A lower bound worked in full for HPB⁻, (4e, 4o)

The model geometry is Cs, with these bond lengths in Å: B–P 1.79; P–H 1.49. Angle: H–P–B 57°. H is the Coulomb Hamiltonian of 4 electrons in the 4 natural orbitals of a ¹A′ CASSCF/cc-pVDZ solution, with 9 inner orbitals (8 a′, 1 a″) kept full.

Orbitals (Cs labels; main atomic weights):
1 (a″): π(B–P); P 3p 76%, B 2p 23%
2 (a′): on B; B 2s 65%, B 2p 32%
3 (a″): π*(B–P); B 2p 76%, P 3p 22%
4 (a′): in-plane π*(B–P); B 2p 75%, P 3p 10%, non-valence 13%

With E_pq = Σ_σ a†_pσ a_qσ, and leaving out the constant energy of the nuclei and inner orbitals, H = Σ h_pq E_pq + ½ Σ (pq|rs)(E_pq E_rs − δ_qr E_ps). The integrals below, rounded to whole millihartrees (mEh), define this finite model, whose lower bounds say nothing about the continuum. Those not related to them by permutation symmetry are zero.
h₁₁ = −940, h₂₂ = −1080, h₃₃ = −850, h₄₄ = −814, h₁₃ = −95, h₂₄ = −39
(11|11) = 359, (22|22) = 468, (33|33) = 398, (44|44) = 451, (11|22) = 250, (11|33) = 300, (11|44) = 266, (22|33) = 394, (22|44) = 435, (33|44) = 378
(12|12) = 11, (13|13) = 62, (14|14) = 5, (23|23) = 71, (24|24) = 91, (34|34) = 19
(11|13) = −33, (12|14) = −2, (12|23) = 26, (12|34) = 1, (13|22) = 79, (13|24) = 12, (13|33) = 55, (13|44) = 65, (14|23) = −1, (14|34) = 6, (22|24) = 39, (23|34) = 4, (24|33) = 26, (24|44) = 42

Enclose its lowest singlet energy E by a trial state and a certificate short enough to check.

Energy bounds are rounded outwards (lower ones down, upper ones up), and floors on eigenvalues and the certificate's constant are rounded down. Gaps come from the printed energies.

The determinant Φ with occupations |2200⟩ has E₀ = 2h₁₁ + 2h₂₂ + (11|11) + (22|22) + 4(11|22) − 2(12|12) = −2235. These orthogonal functions have its spin:
E₄₂²Φ/2, with coupling to Φ (24|24) = 91, lies −2h₂₂ + 2h₄₄ − (22|22) + (44|44) − 4(11|22) + 4(11|44) + 2(12|12) − 2(14|14) = 591 above it
E₃₂²Φ/2, with coupling to Φ (23|23) = 71, lies −2h₂₂ + 2h₃₃ − (22|22) + (33|33) − 4(11|22) + 4(11|33) + 2(12|12) − 2(13|13) = 488 above it
E₃₁²Φ/2, with coupling to Φ (13|13) = 62
E₃₁E₄₂Φ, with squared norm 4 and coupling to Φ 4(13|24) − 2(14|23) = 50
On Φ and these, H − E₀ has the lower triangle [0; 91, 591; 71, 19, 488; 62, 0, 11, 675; 50, 46, 0, 46, 2696]. The coefficients 1, −0.14, −0.13, −0.09, −0.01 give E ≤ −2235 − 29.3715/1.045 ≤ −2263.10. Full CI, which is numerically exact, gives E ≤ −2263.511, so the correlation energy E₀ − E is 28.511 mEh.

On 4 electrons, H is a sum over pairs of K = (h + h′)/3 + v, where h and h′ act on the pair's two electrons and v is their repulsion. A singlet has on average 3 singlet and 3 triplet pairs. Each costs at least K's lowest eigenvalue for its spin (the D condition). The normalized pair 11 has 2×(−940)/3 + 359 = −267.7, and 12 has (−940 − 1080)/3 + 250 ± 11. Here are K's blocks, as rounded lower triangles, each with a floor on its eigenvalues that was proved by exact elimination.
Singlet 11, 13, 22, 24, 33, 44: [−267.7; −91.5, −234.7; 11.0, 36.8, −252.0; −2.8, 0, 36.8, −105.3; 62.0, 33.0, 71.0, 5.7, −168.7; 5.0, 8.5, 91.0, 41.0, 19.0, −91.7] ≥ −368.8
Singlet 12, 14, 23, 34: [−412.3; −15.0, −313.7; 73.3, 13.0, −178.3; 11.0, 39.3, 17.0, −157.7] ≥ −436.6
Triplet 12, 14, 23, 34: [−434.3; −11.0, −323.7; −21.3, −11.0, −320.3; 13.0, 27.3, −9.0, −195.7] ≥ −440.5
Triplet 13, 24: [−358.7; 2.0, −287.3] ≥ −358.8
So E ≥ −3×436.6 − 3×440.5 = −2631.3, a gap of 1290% of the correlation energy.

Holes give the Q condition. The full shell has the Fock elements F₁₁ = −940 + 359 + 2×250 − 11 + 2×300 − 62 + 2×266 − 5 = 973, F₂₂ = −1080 + 468 + 2×250 − 11 + 2×394 − 71 + 2×435 − 91 = 1373, F₃₃ = −850 + 398 + 2×300 − 62 + 2×394 − 71 + 2×378 − 19 = 1540, F₄₄ = −814 + 451 + 2×266 − 5 + 2×435 − 91 + 2×378 − 19 = 1680, F₁₃ = 183 and F₂₄ = 92, and the energy tr(h + F) = 1882. Its 4 holes have −F for h and the same repulsion, and form 3 singlet and 3 triplet pairs.
Singlet 11, 13, 22, 24, 33, 44: [−289.7; −132.9, −475.7; 11.0, 36.8, −447.3; −2.8, 0, 11.8, −491.7; 62.0, −8.5, 71.0, 5.7, −628.7; 5.0, 8.5, 91.0, 16.0, 19.0, −669.0] ≥ −703.1
Singlet 12, 14, 23, 34: [−521.0; −32.7, −613.3; 44.0, 13.0, −506.0; 11.0, 10.0, −0.7, −676.3] ≥ −680.1
Triplet 12, 14, 23, 34: [−543.0; −28.7, −623.3; 8.0, −11.0, −648.0; 13.0, −2.0, 8.7, −714.3] ≥ −716.3
Triplet 13, 24: [−599.7; 2.0, −673.7] ≥ −673.8
So E ≥ 1882 − 3×703.1 − 3×716.3 = −2376.2, a gap of 395%.

Subtracting squares first does better. Let γ_pq = ⟨E_pq⟩ and Γ_pq,rs = Σ_στ ⟨a†_pσ a†_qτ a_sτ a_rσ⟩ = Γ_qp,sr = Γ_rs,pq in a real state, so that ⟨H⟩ = Σ h_pq γ_pq + ½ Σ (pr|qs) Γ_pq,rs. ‖B‖² is ⟨B†B⟩ summed over any spin components, P†_pq = a†_p↑a†_q↓ + a†_q↑a†_p↓ (one term if p = q), and σ_pq = a†_p σ a_q with Pauli's matrices.
s₁ = ‖P†₂₂ + 0.14P†₄₄ + 0.13P†₃₃ + 0.08P†₁₃‖² = 1.0493 − 0.0064γ₁₁ − γ₂₂ − 0.0233γ₃₃ − 0.0196γ₄₄ − 0.0208γ₁₃ + 0.0064Γ₁₃,₁₃ + 0.0064Γ₁₃,₃₁ + 0.5Γ₂₂,₂₂ + 0.00845Γ₃₃,₃₃ + 0.0098Γ₄₄,₄₄ + 0.16Γ₁₃,₂₂ + 0.0208Γ₁₃,₃₃ + 0.0224Γ₁₃,₄₄ + 0.13Γ₂₂,₃₃ + 0.14Γ₂₂,₄₄ + 0.0182Γ₃₃,₄₄
s₂ = ‖P†₁₁ − 0.83P†₁₃ + 0.09P†₃₃‖² = 2.3859 − 1.6889γ₁₁ − 0.697γ₃₃ + 1.8094γ₁₃ + 0.5Γ₁₁,₁₁ + 0.6889Γ₁₃,₁₃ + 0.6889Γ₁₃,₃₁ + 0.00405Γ₃₃,₃₃ − 1.66Γ₁₁,₁₃ + 0.09Γ₁₁,₃₃ − 0.1494Γ₁₃,₃₃
s₃ = ‖σ₂₂ − 0.63σ₂₄ + 0.09σ₄₂‖² = 3.0243γ₂₂ + 1.1907γ₄₄ − 3.78γ₂₄ − 3Γ₂₂,₂₂ − 0.81Γ₂₄,₂₄ − 0.405Γ₂₄,₄₂ + 3.24Γ₂₂,₂₄ + 0.3402Γ₂₂,₄₄
s₄ = ‖σ₁₃ − 0.47σ₂₂ − 0.14σ₃₁‖² = 0.0588γ₁₁ + 0.6627γ₂₂ + 3γ₃₃ − 2.0392Γ₁₃,₁₃ − 1.0196Γ₁₃,₃₁ − 0.6627Γ₂₂,₂₂ + 0.84Γ₁₁,₃₃ + 1.6168Γ₁₂,₂₃ + 0.8084Γ₁₂,₃₂
s₅ = ‖P†₁₁ + 0.15P†₃₃ + 0.13P†₂₂‖² = 1.0394 − γ₁₁ − 0.0169γ₂₂ − 0.0225γ₃₃ + 0.5Γ₁₁,₁₁ + 0.00845Γ₂₂,₂₂ + 0.01125Γ₃₃,₃₃ + 0.13Γ₁₁,₂₂ + 0.15Γ₁₁,₃₃ + 0.0195Γ₂₂,₃₃
s₆ = ‖E₂₄ + 0.81E₁₃ + 0.2E₄₂ + 0.18E₃₁‖² = 0.0324γ₁₁ + 0.04γ₂₂ + 0.6561γ₃₃ + γ₄₄ + 0.6885Γ₁₃,₃₁ + 1.04Γ₂₄,₄₂ + 0.2916Γ₁₁,₃₃ + 0.684Γ₁₂,₃₄ + 1.692Γ₁₄,₃₂ + 0.4Γ₂₂,₄₄
s₇ = ‖E₁₂ − 0.74E₄₃ + 0.7E₃₄ + 0.12E₁₄‖² = γ₂₂ + 0.5476γ₃₃ + 0.5044γ₄₄ + 0.24γ₂₄ + Γ₁₂,₂₁ + 0.0144Γ₁₄,₄₁ + 1.0376Γ₃₄,₄₃ + 0.24Γ₁₂,₄₁ − 1.48Γ₁₃,₂₄ − 0.1776Γ₁₃,₄₄ + 1.4Γ₁₄,₂₃ + 0.168Γ₁₄,₄₃ − 1.036Γ₃₃,₄₄
s₈ = ‖E₁₄ − 0.59E₁₂ + 0.35E₃₄ − 0.3E₄₃‖² = 0.3481γ₂₂ + 0.09γ₃₃ + 1.1225γ₄₄ − 1.18γ₂₄ + 0.3481Γ₁₂,₂₁ + Γ₁₄,₄₁ + 0.2125Γ₃₄,₄₃ − 1.18Γ₁₂,₄₁ + 0.354Γ₁₃,₂₄ − 0.6Γ₁₃,₄₄ − 0.413Γ₁₄,₂₃ + 0.7Γ₁₄,₄₃ − 0.21Γ₃₃,₄₄
s₉ = ‖E₂₃ − 0.24E₁₄ + 0.14E₃₂‖² = 0.0196γ₂₂ + γ₃₃ + 0.0576γ₄₄ + 0.0576Γ₁₄,₄₁ + 1.0196Γ₂₃,₃₂ − 0.0672Γ₁₂,₄₃ − 0.48Γ₁₃,₄₂ + 0.28Γ₂₂,₃₃

In ⟨H⟩ − 317s₁ − 117.7s₂ − 19.4s₃ − 31.3s₄ − 74.4s₅ − 32s₆ − 24s₇ − 9s₈ − 60s₉, these coefficients change:
constant: −1.0493×317 − 2.3859×117.7 − 1.0394×74.4 ≥ −690.78
γ₁₁: −940 + 0.0064×317 + 1.6889×117.7 − 0.0588×31.3 + 74.4 − 0.0324×32 ≈ −667.66
γ₂₂: −1080 + 317 − 3.0243×19.4 − 0.6627×31.3 + 0.0169×74.4 − 0.04×32 − 24 − 0.3481×9 − 0.0196×60 ≈ −870.75
γ₃₃: −850 + 0.0233×317 + 0.697×117.7 − 3×31.3 + 0.0225×74.4 − 0.6561×32 − 0.5476×24 − 0.09×9 − 60 ≈ −947.75
γ₄₄: −814 + 0.0196×317 − 1.1907×19.4 − 32 − 0.5044×24 − 1.1225×9 − 0.0576×60 ≈ −888.55
γ₁₃: −190 + 0.0208×317 − 1.8094×117.7 ≈ −396.37
γ₂₄: −78 + 3.78×19.4 − 0.24×24 + 1.18×9 ≈ 0.19
Γ₁₁,₁₁: 179.5 − 0.5×117.7 − 0.5×74.4 = 83.45
Γ₁₂,₂₁: 11 − 24 − 0.3481×9 ≈ −16.13
Γ₁₃,₁₃: 300 − 0.0064×317 − 0.6889×117.7 + 2.0392×31.3 ≈ 280.71
Γ₁₃,₃₁: 62 − 0.0064×317 − 0.6889×117.7 + 1.0196×31.3 − 0.6885×32 ≈ −11.23
Γ₁₄,₄₁: 5 − 0.0144×24 − 9 − 0.0576×60 ≈ −7.8
Γ₂₂,₂₂: 234 − 0.5×317 + 3×19.4 + 0.6627×31.3 − 0.00845×74.4 ≈ 153.81
Γ₂₃,₃₂: 71 − 1.0196×60 ≈ 9.82
Γ₂₄,₂₄: 435 + 0.81×19.4 ≈ 450.71
Γ₂₄,₄₂: 91 + 0.405×19.4 − 1.04×32 ≈ 65.58
Γ₃₃,₃₃: 199 − 0.00845×317 − 0.00405×117.7 − 0.01125×74.4 ≈ 195.01
Γ₃₄,₄₃: 19 − 1.0376×24 − 0.2125×9 ≈ −7.81
Γ₄₄,₄₄: 225.5 − 0.0098×317 ≈ 222.39
Γ₁₁,₁₃: −66 + 1.66×117.7 ≈ 129.38
Γ₁₁,₂₂: 11 − 0.13×74.4 ≈ 1.33
Γ₁₁,₃₃: 62 − 0.09×117.7 − 0.84×31.3 − 0.15×74.4 − 0.2916×32 ≈ 4.62
Γ₁₂,₂₃: 52 − 1.6168×31.3 ≈ 1.39
Γ₁₂,₃₂: 158 − 0.8084×31.3 ≈ 132.7
Γ₁₂,₃₄: 24 − 0.684×32 ≈ 2.11
Γ₁₂,₄₁: −4 − 0.24×24 + 1.18×9 = 0.86
Γ₁₂,₄₃: −2 + 0.0672×60 ≈ 2.03
Γ₁₃,₂₂: 52 − 0.16×317 = 1.28
Γ₁₃,₂₄: 2 + 1.48×24 − 0.354×9 ≈ 34.33
Γ₁₃,₃₃: 110 − 0.0208×317 + 0.1494×117.7 ≈ 120.99
Γ₁₃,₄₂: −2 + 0.48×60 = 26.8
Γ₁₃,₄₄: 12 − 0.0224×317 + 0.1776×24 + 0.6×9 ≈ 14.56
Γ₁₄,₂₃: 2 − 1.4×24 + 0.413×9 ≈ −27.88
Γ₁₄,₃₂: 24 − 1.692×32 ≈ −30.14
Γ₁₄,₄₃: 12 − 0.168×24 − 0.7×9 ≈ 1.67
Γ₂₂,₂₄: 78 − 3.24×19.4 ≈ 15.14
Γ₂₂,₃₃: 71 − 0.13×317 − 0.0195×74.4 − 0.28×60 ≈ 11.54
Γ₂₂,₄₄: 91 − 0.14×317 − 0.3402×19.4 − 0.4×32 ≈ 27.22
Γ₃₃,₄₄: 19 − 0.0182×317 + 1.036×24 + 0.21×9 ≈ 39.98
Sharing each, unrounded, among its equal moments gives new integrals, and a new K.
Singlet 11, 13, 22, 24, 33, 44: [−278.21; −1.94, −268.99; 1.33, 0.91, −272.87; −2.83, 30.57, 10.75, −70.14; 4.62, −7.87, 11.54, 5.66, −241.82; 5.00, 10.30, 27.22, 59.44, 39.98, −147.58] ≥ −279.05
Singlet 12, 14, 23, 34: [−278.94; 0.46, −260.54; 0.98, −29.01, −202.34; 2.07, −0.23, 30.03, −241.92] ≥ −279.07
Triplet 12, 14, 23, 34: [−246.67; −0.40, −244.94; 0.41, 1.13, −221.99; 0.04, −1.90, −22.03, −226.29] ≥ −246.85
Triplet 13, 24: [−246.53; 3.77, −201.29] ≥ −246.85
So E ≥ −690.78 − 3×279.07 − 3×246.85 = −2268.54, a gap of 18%, and with the short trial state −2268.54 ≤ E ≤ −2263.10.

What each square buys, with the weights optimized afresh each time:
square | E ≥ with those up to it | E ≥ with all but it
s₁ | −2440.3 | −2340.0
s₂ | −2388.4 | −2417.2
s₃ | −2348.1 | −2311.4
s₄ | −2293.1 | −2311.8
s₅ | −2287.3 | −2286.5
s₆ | −2283.7 | −2282.6
s₇ | −2278.1 | −2281.9
s₈ | −2275.1 | −2275.2
s₉ | −2268.1 | −2275.1

A semidefinite program over all squares of aa, a†a† and a†a (DQG) certifies −2264.330 (a gap of 2.9%, in 0.02 s). Adding T1 and T2′, the sums of two squares of cubic operators whose three-electron terms cancel, gives −2263.512 (exact but for rounding).